Casimir bounds for V₉ as a triangle of triangles

All 9 sites are V⁴⁺ (s = 1/2). H = Σ J Sᵢ·Sⱼ over 12 bonds (model values, cm⁻¹):
J = 200 on 1–9, 3–4, 6–7
J = 120 on 1–2, 1–3, 2–3, 4–5, 4–6, 5–6, 7–8, 7–9, 8–9
Bound E₀, the lowest of its 512 energies, by splitting H into solvable pieces.

Bounds are rounded outwards (lower ones down, upper ones up). Gaps, the slack and its shares come from the printed numbers.

If H is a sum of pieces, E₀ is at least the sum of their lowest eigenvalues. S(A) sums the spins on the sites A, so S(A)² = Σ s(s+1) + 2Σ Sᵢ·Sⱼ. Two such spins of sizes a and b, coupled to c (written a ⊗ b → c), have S(A)·S(B) = [c(c+1) − a(a+1) − b(b+1)]/2. Images are under the 6 symmetries generated by (1 3)(4 9)(5 8)(6 7) and (1 4 7)(2 5 8)(3 6 9).

Minimizing each bond, E₀ ≥ −9×120×(1/2)×(1/2 + 1) − 3×200×(1/2)×(1/2 + 1) = −1260. That would need S₁·S(2,3,9) = −3×0.75 = −2.25, below its minimum −1.25.

A star is a site with some of its neighbours. A linear program shares the couplings among stars:
  60 S₁·S(2,3,9) ≥ −60×(1/2)×(3/2 + 1) = −75; likewise S₃·S(1,2,4), S₄·S(3,5,6), S₆·S(4,5,7), S₇·S(6,8,9) and S₉·S(1,7,8)
  40 S₁·S(2,9) ≥ −40×(1/2)×(1 + 1) = −40; likewise S₃·S(2,4), S₄·S(3,5), S₆·S(5,7), S₇·S(6,8) and S₉·S(1,8)
  20 S₂·S(1,3) ≥ −20×(1/2)×(1 + 1) = −20; likewise S₅·S(4,6) and S₈·S(7,9)
Pairs in several pieces get their full J: 60 + 40 + 20 = 120 on 1–2; 2×60 = 120 on 1–3; 2×60 + 2×40 = 200 on 1–9 (and pairs equivalent by symmetry). So E₀ ≥ −6×75 − 6×40 − 3×20 = −750. No weights do better: ⟨Sᵢ·Sⱼ⟩ = −0.5 on 1–2, 1–9, 2–3, 3–4, 4–5, 5–6, 6–7, 7–8, 8–9; −0.25 on 1–3, 4–6, 7–9 obeys all such inequalities at this energy. But it makes S(1,2,3)² = 2.25 + 2×(−2×0.5 − 0.25) = −0.25, below its minimum 0.75.

Adding triangles:
  60 S(1,2,3)² ≥ 60×(1/2)×(3/2) = 45; likewise S(4,5,6)² and S(7,8,9)²
  200 S₁·S₉ ≥ −200×(1/2)×(1/2 + 1) = −150; likewise S₃·S₄ and S₆·S₇
Subtract the squares' s(s+1) terms, 540×0.75 = 405. So E₀ ≥ 3×45 − 3×150 − 405 = −720.

S(A)², S(B)² and S(A)·S(B) commute, so mixed pieces are solvable too, bonded or not:
  24 S(1,3)·S(2,4,9) + 30 S(1,3)² is least at 1 ⊗ 3/2 → 1/2: 24×(−2.5) + 30×2 = 0 [3 images]
  30 S₁·S(2,3,9) + 5 S(2,3,9)² is least at 1/2 ⊗ 3/2 → 1: 30×(−1.25) + 5×3.75 = −18.75 [6 images]
  −6 S(1,3)·S(6,7) + 3 S(6,7)² is least at 1 ⊗ 1 → 2: −6×1 + 3×2 = 0 [3 images]
  −28 S₁·S(7,8) + 7 S(7,8)² is least at 1/2 ⊗ 1 → 3/2: −28×0.5 + 7×2 = 0 [6 images]
  21 S(1,2,9)² ≥ 21×(1/2)×(3/2) = 15.75; likewise S(1,8,9)², S(2,3,4)², S(3,4,5)², S(5,6,7)² and S(6,7,8)²
  −24 S₂·S(4,9) + 6 S(4,9)² is least at 1/2 ⊗ 1 → 3/2: −24×0.5 + 6×2 = 0 [3 images]
  2 S₁·S₉ ≥ −2×(1/2)×(1/2 + 1) = −1.5; likewise S₃·S₄ and S₆·S₇
Pairs in several pieces get their full J: 42 + 30 + 24 + 14 + 10 = 120 on 1–2; 60 + 2×30 = 120 on 1–3; 24 + 10 − 6 − 28 = 0 on 1–4; 12 − 2×6 = 0 on 1–6; 42 + 10 − 24 − 28 = 0 on 1–8; 2×42 + 2×30 + 2×24 + 6 + 2 = 200 on 1–9 (and pairs equivalent by symmetry). Subtract the squares' s(s+1) terms, 786×0.75 = 589.5. So E₀ ≥ −6×18.75 + 6×15.75 − 3×1.5 − 589.5 = −612.

Any state's mean energy bounds E₀ from above. A collinear state with 3, 6, 9 down frustrates 1–2, 4–5, 7–8 and gives −3×50 − 6×30 + 3×30 = −240. In a coupled state Sᵢ acts as gᵢS(A) (projection theorem), with g = 1 at first. Joining A to B adds the energy K times the product S(A)·S(B), where K = Σ J gᵢgⱼ over the bonds between them:
  Align S(1,8) to 1: g = 1/2.
  Align S(3,5) to 1: g = 1/2.
  S₆ with S₇, 1/2 ⊗ 1/2 → 0: product (0 − 0.75 − 0.75)/2 = −0.75, K = 200, energy −150.
  S(1,8) with S₉, 1 ⊗ 1/2 → 1/2: product (0.75 − 2 − 0.75)/2 = −1, K = 200×(1/2) + 120×(1/2) = 160, energy −160; g scales by (2 − 1)/0.75 = 4/3 and −1/3.
  S(3,5) with S₄, 1 ⊗ 1/2 → 1/2: product (0.75 − 2 − 0.75)/2 = −1, K = 200×(1/2) + 120×(1/2) = 160, energy −160; g scales by (2 − 1)/0.75 = 4/3 and −1/3.
  S(1,8,9) with S(3,4,5), 1/2 ⊗ 1/2 → 1: product (2 − 0.75 − 0.75)/2 = 0.25, K = 120×(2/3)×(2/3) = 160/3, energy 40/3; g scales by 1/2 and 1/2.
  S(1,3,4,5,8,9) with S₂, 1 ⊗ 1/2 → 1/2: product (0.75 − 2 − 0.75)/2 = −1, K = 2×120×(1/3) = 80, energy −80.
So E₀ ≤ −150 − 2×160 + 40/3 − 80 = −1610/3, with S = 1/2 carried by S(1…5,8,9).

method | certified E₀ | relative gap to −565.67
12 bonds | ≥ −1260.00 | 123%
+ 27 stars | ≥ −750.00 | 33%
+ 3 triangles | ≥ −720.00 | 27%
30 pieces as above | ≥ −612.00 | 8.2%
SDP, ⟨O†O⟩ ≥ 0 for O linear in the spins (8 moments, <0.1 s) | ≥ −855.01 | 51%
SDP, O quadratic (80 moments, 0.1 s) | ≥ −576.86 | 2.0%
collinear | ≤ −240.00 | 58%
coupled | ≤ −536.66 | 5.1%
diagonalization (blocks ≤ 48, <0.1 s) | −565.68 to −565.67 | 0

Uncertified ⟨Sᵢ·Sⱼ⟩, averaged over images, in one of the degenerate ground states (coupled state in brackets): −0.252 (−0.278) on 1–2, −0.046 (0.037) on 1–3, −0.613 (−0.583) on 1–9. The last split's slack, −565.67 + 612 = 46.33, divides among its pieces by how far their means in that state (from unrounded correlations) exceed their minima:
piece | mean | minimum | share with images
30 S₁·S(2,3,9) + 5 S(2,3,9)² | −16.78 | −18.75 | 26%
−28 S₁·S(7,8) + 7 S(7,8)² | 1.9 | 0 | 25%
21 S(1,2,9)² | 17.18 | 15.75 | 19%
24 S(1,3)·S(2,4,9) + 30 S(1,3)² | 2.3 | 0 | 15%
−24 S₂·S(4,9) + 6 S(4,9)² | 1.4 | 0 | 9%
−6 S(1,3)·S(6,7) + 3 S(6,7)² | 0.87 | 0 | 6%
2 S₁·S₉ | −1.23 | −1.5 | 2%
Rounding makes the shares total 102%.

Diagonalization finds S = 1/2 for the ground state. It puts other total spins, led by 3/2, above −513.92, so at least 51.75 cm⁻¹ higher.